When do the charges 1 and −1 bind the state (0,0,1)?

An electron in ℝ³ has H = −½Δ − 1/r_A + 1/r_B in atomic units, with A and B fixed R apart. In ξ = (r_A+r_B)/R and η = (r_B−r_A)/R, that state has axial angular momentum m = 1, no node in ξ and no node in η. We enclose the critical distance R* beyond which its energy E is negative.

Bounds are rounded outwards (lower ones down, upper ones up). Gaps and percentages come from the printed bounds, and the last table's shares are rounded down.

Far apart it is A's n = 2 parabolic state with n₁ = 0 and n₂ = 0, and E ≈ −1/8 + 1/R, whose first two terms cancel at R = 8. By scaling, a level once bound stays so as R grows. At zero energy, 2r_Ar_B·H splits into X = −∂(ξ²−1)∂ + 1/(ξ²−1) and Y = −∂(1−η²)∂ + 1/(1−η²) − 2Rη. X is the hyperbolic plane's Laplacian, with the spectrum [¼, ∞). So there are infinitely many levels with no η node if Y's lowest eigenvalue β is under −¼, and none otherwise.
On series Σ (2l+1)uₗPₗ⁽¹⁾(η) of associated Legendre functions, Y has the form Σ C(l+1,2)[(2l+1)(l²+l−2R)uₗ² + 2R(l+2)(uₗ−uₗ₊₁)²], C being a binomial. Dropping squares lowers every eigenvalue, setting coefficients to zero raises it, and the negative pivots of Gaussian elimination count a form's negative eigenvalues. Forms are shown rounded, but their pivots come from the exact ones.

Take R = 3.7, and drop the squares that reach l ≥ 5. Y + 0.25 leaves a tail ≥ 22.8 and this matrix:
l | diagonal | to l+1 | pivot
1 | 6.75 | −22.2 | 6.75
2 | 93.75 | −88.8 | 20.7
3 | 514.5 | −222 | 134
4 | 1379 | – | 1011
With no negative pivot, β ≥ −0.25, so R* ≥ 3.7.

Take R = 3.9, and zero the coefficients with l ≥ 5. Y + 0.25 leaves this matrix:
l | diagonal | to l+1 | pivot
1 | 6.75 | −23.4 | 6.75
2 | 93.75 | −93.6 | 12.6
3 | 514.5 | −234 | −179
4 | 1823 | – | 2128
With one negative pivot, β < −0.25, so R* < 3.9.

With R tuned, longer cuts close in on R*:
Legendre terms | R* ≥ | R* < | gap/R* | time
2 | 2.50 | 4.20 | 45% | 1 ms
3 | 3.59 | 3.82 | 6.1% | 1 ms
4 | 3.7857 | 3.7925 | 0.18% | 1 ms
5 | 3.791882 | 3.791974 | 0.0024% | 1 ms
6 | 3.79196729 | 3.79196796 | 1.8×10⁻⁵% | 2 ms
The estimate 8 was 111% too large. Only the dipole moment matters, so for any pair ±q its critical value is between 9.638 and 9.639 debye, at 2.541746 debye to the atomic unit.

Past 3.79, separation at E < 0 encloses the energy:
R | E | share of −1/8, at least | large-R series
4.9 | [−0.000943, −0.000942] | 0.75% | 0.0791
6.1 | [−0.00699, −0.00698] | 5.5% | 0.0389
7.6 | [−0.0184, −0.0183] | 14% | 0.00658
11 | [−0.0423, −0.0422] | 33% | −0.0341
19 | [−0.0738, −0.0737] | 58% | −0.0724